Stability against breakup of p p K⁻ K⁻ π⁻

Five point charges move in continuous three-dimensional space, with H = Σ pᵢ²/2mᵢ + Σᵢ<ⱼ qᵢqⱼ/rᵢⱼ and ħ = 1. Particles 1 to 5 are p, p, K⁻, K⁻, π⁻, with charges +1, +1, −1, −1, −1 and masses 8.88, 8.88, 4.672, 4.672, 1.321 in muon masses, so that energies are in muonic hartree. Only Coulomb forces act, and nothing decays. E is the bottom of the spectrum, at zero total momentum, with identical particles symmetric in space. Labels such as 13 name groups of particles. Is there a bound state, and by how much?

All bounds are rounded outwards (lower ones down, upper ones up). Percentages come from the printed numbers and, except the first trial function's, are rounded down.

By the HVZ theorem the continuum starts at the lowest breakup into two fragments. A trial energy proves binding only against lower bounds on those. A fragment with no attraction counts as 0, and a pair with attraction −g/r and ν = 1/mᵢ + 1/mⱼ has −g²/(2ν). Triples are bounded below by a verified local energy (Barta) or by their pairs, and quadruples by a splitting into triples or by H₂'s clamped-nuclei curve. Upper bounds come from Gaussians or from their own breakups. Rounded outwards:
13 (p K⁻), 14, 23, 24: g = 1, ν = 1/8.88 + 1/4.672, energy [−1.530673, −1.530672]
15 (p π⁻), 25: g = 1, ν = 1/8.88 + 1/1.321, energy [−0.574968, −0.574967]
123 (p p K⁻), 124: [−1.629700, −1.618010], at least 5.7% below its pair 13
125 (p p π⁻): [−0.629270, −0.627372], at least 9.1% below its pair 15
134 (p K⁻ K⁻), 234: [−1.611440, −1.599751], at least 4.5% below its pair 13
135 (p K⁻ π⁻), 145, 235, 245: [−1.533240, −1.530672], not shown to be below its pair 13
1234 (p p K⁻ K⁻): [−3.490676, −3.172851]
1235 (p p K⁻ π⁻), 1245: [−2.490841, −2.202062]
1345 (p K⁻ K⁻ π⁻), 2345: [−1.833156, −1.599751]

The breakups, up to symmetry, are:
fragments | their charges | energy
1234 + 5 | 0, −1 | [−3.490676, −3.172851]
135 + 24 | −1, 0 | [−3.063913, −3.061344]
1235 + 4 | 0, −1 | [−2.490841, −2.202062]
134 + 25 | −1, 0 | [−2.186408, −2.174718]
123 + 45 | +1, −2 | [−1.629700, −1.618010]
1345 + 2 | −2, +1 | [−1.833156, −1.599751]
125 + 34 | +1, −2 | [−0.629270, −0.627372]
345 + 12 | −3, +2 | 0
The lowest is 1234 + 5.

A first trial function is exp(−Σ aᵢⱼrᵢⱼ²), with a₁₃ = a₁₄ = a₂₃ = a₂₄ = 1.1, a₁₅ = a₂₅ = 0.0025 and the rest zero. Its kinetic energy is (3/2)Σaν ≈ (3/2)(4 × 1.1 × 0.3267 + 2 × 0.0025 × 0.8696) ≈ 2.16. Each ⟨1/r⟩ is √(8/(πΩ)), where Ω is the pair's resistance in a network of conductances aᵢⱼ: Ω₁₂ = 0.9081, Ω₁₃ = Ω₁₄ = Ω₂₃ = Ω₂₄ = 0.6816, Ω₁₅ = Ω₂₅ = 200.2, Ω₃₄ = 0.9091, Ω₃₅ = Ω₄₅ = 200.5. The potential energy is 1.675 − 4 × 1.933 − 2 × 0.1128 + 1.674 + 2 × 0.1127 ≈ −4.38. The total, about −2.22, is 36% short of −3.490676.

Sums of such Gaussians, symmetrized and with every aᵢⱼ locally optimized as a random search adds terms, under a growing cap on their widths, give in ball arithmetic the upper bounds U. Margins are relative, and rounded down.
Gaussians | U | margin below −3.490676 | below −3.172851 (no proof) | seconds
1 | −2.7965 | −19.9% | −11.9% | 0.2
4 | −3.0855 | −11.7% | −2.76% | 1.0
12 | −3.1598 | −9.48% | −0.412% | 2.8
35 | −3.171296 | −9.15% | −0.0491% | 5.7
100 | −3.172665 | −9.12% | −0.00587% | 14
300 | −3.172777 | −9.11% | −0.00234% | 61

The best U stays 7.4×10⁻⁵ above the fragments' upper bound, with ⟨r₃₅⟩ = 99 in the last trial state. So no binding is found, though these bounds don't exclude it. A separate splitting of H into triples gives E ≥ −4.311, so the binding energy is at most 1.14.